Slowest relaxation of a stirred mixture of 3 species

N particles react by
2A ⇌ A + B, k = 3 forward, 2 back
2A ⇌ B + C, k = 9 forward, 4 back
A + C ⇌ B + C, k = 3 forward, 2 back
A + C ⇌ 2C, k = 3 forward, 2 back
B + C ⇌ 2C, k = 2 forward, 2 back
at rates k·nn′/N, or k·n(n − 1)/N for like reactants. Bound the master equation's least nonzero decay rate Δ, over all compositions, as N → ∞.

All bounds are rounded outwards (lower ones down, upper ones up). The percentage width comes from the printed bounds.

Write dp/dt = −Hp/N. Detailed balance holds at A:B:C = 2:3:3, so H is similar to a sum of positive terms hᵢⱼ, one for each pair of particles. Two particles: H = [[24,−2,0,−4,0], [−6,2,0,0,0], [0,0,6,−2,−4], [−18,0,−3,8,−4], [0,0,−3,−2,8]] on AA,AB,AC,BC,CC; and H = 0 on any other pair. So a pair term has norm at most 28.14.

Upper bounds. The fractions obey a′ = −21a² + 2ab − 6ac + 10bc + 2c², b′ = 12a² − 2ab + 3ac − 8bc + 2c², c′ = 9a² + 3ac − 2bc − 4c². Near an equilibrium, linear observables are eigenfunctions up to an error of order 1/√N, so each nonzero eigenvalue x of the linearized dynamics is at least Δ. Among the species present, its matrix is minus the Jacobian. For absent species it is instead minus the rate matrix of one such particle in that background, which counts as lost when a reaction leaves two of them. For example, by composition A:B:C,
0:1:0 has [[2,0,0], [0,0,0], [0,0,8]], x(x − 2)(x − 8) = 0, so Δ ≤ 2.
2:3:3 has [[96,−34,−30], [−51,28,6], [−45,6,24]]/8, x(4x² − 74x + 159) = 0, so Δ ≤ (37 − √733)/4 ≤ 2.482.

Lower bounds. H² sums products of pair terms that coincide (≥ 0), share one particle (T) or are disjoint (R ≥ 0). If T + tR ≥ κH for n particles and some fixed t, averaging over the n-subsets of N particles gives T + tR(n − 3)/(N − 3) ≥ κH(N − 2)/(n − 2). For large N the left side is at most H², so Δ ≥ κ/(n − 2). For n = 3, κ is the least generalized eigenvalue away from the zero mode. On the class of connected states on which H acts:
AAA,AAB,AAC,ABB,ABC,ACC,BBC,BCC,CCC: H = [[72,−4,0,0,−4,0,0,0,0], [−18,28,0,−4,0,0,−8,0,0], [0,0,36,0,−4,−4,0,−8,0], [0,−6,0,4,0,0,0,0,0], [−54,0,−12,0,16,−4,−4,−4,0], [0,0,−6,0,−2,20,0,−4,−12], [0,−18,0,0,−3,0,16,−4,0], [0,0,−18,0,−3,−6,−4,24,−12], [0,0,0,0,0,−6,0,−4,24]], T = [[3492,−296,24,16,−224,0,48,16,0], [−1332,332,0,−24,60,0,−96,16,0], [108,0,744,0,−104,−136,48,−192,96], [108,−36,0,8,0,0,0,0,0], [−3024,180,−312,0,332,−20,−72,−32,96], [0,0,−204,0,−10,336,24,−32,−336], [486,−216,108,0,−54,36,128,−96,48], [162,36,−432,0,−24,−48,−96,436,−348], [0,0,72,0,24,−168,16,−116,444]], κ = −0.2261
That proves nothing.

Lower bounds on Δ as n grows. Knabe's version uses only the n-particle gap ε and the pair term's norm, and the other columns are κ/(n − 2):
n | largest matrix | gap ε of H ≥ | Knabe (ε − 28.14)/(n − 2) | t = 0 | t = 1 | t = 100 | seconds
3 | 9 | 2.97 | none | fails (≈ −0.23) | fails (≈ −0.23) | fails (≈ −0.23) | 0.01
4 | 14 | 3.991 | none | fails (≈ −0.061) | 0.104 | 1.51 | 0.02
5 | 20 | 5.033 | none | 0.0418 | 0.307 | 1.77 | 0.02
7 | 35 | 7.436 | none | 0.164 | 0.594 | 1.938 | 0.03
10 | 65 | 12.03 | none | 0.261 | 0.912 | 1.978 | 0.04
15 | 135 | 21.58 | none | 0.341 | 1.25 | 1.988 | 0.09
25 | 350 | 41.67 | 0.588 | 0.407 | 1.53 | 1.9941 | 0.8

So 1.9941 ≤ Δ ≤ 2, a width of 0.30% of the upper bound. A worst state (uncertified) at n = 25, t = 100 has mean composition 4:96:≈0%, against 0:100:0% for the best equilibrium above.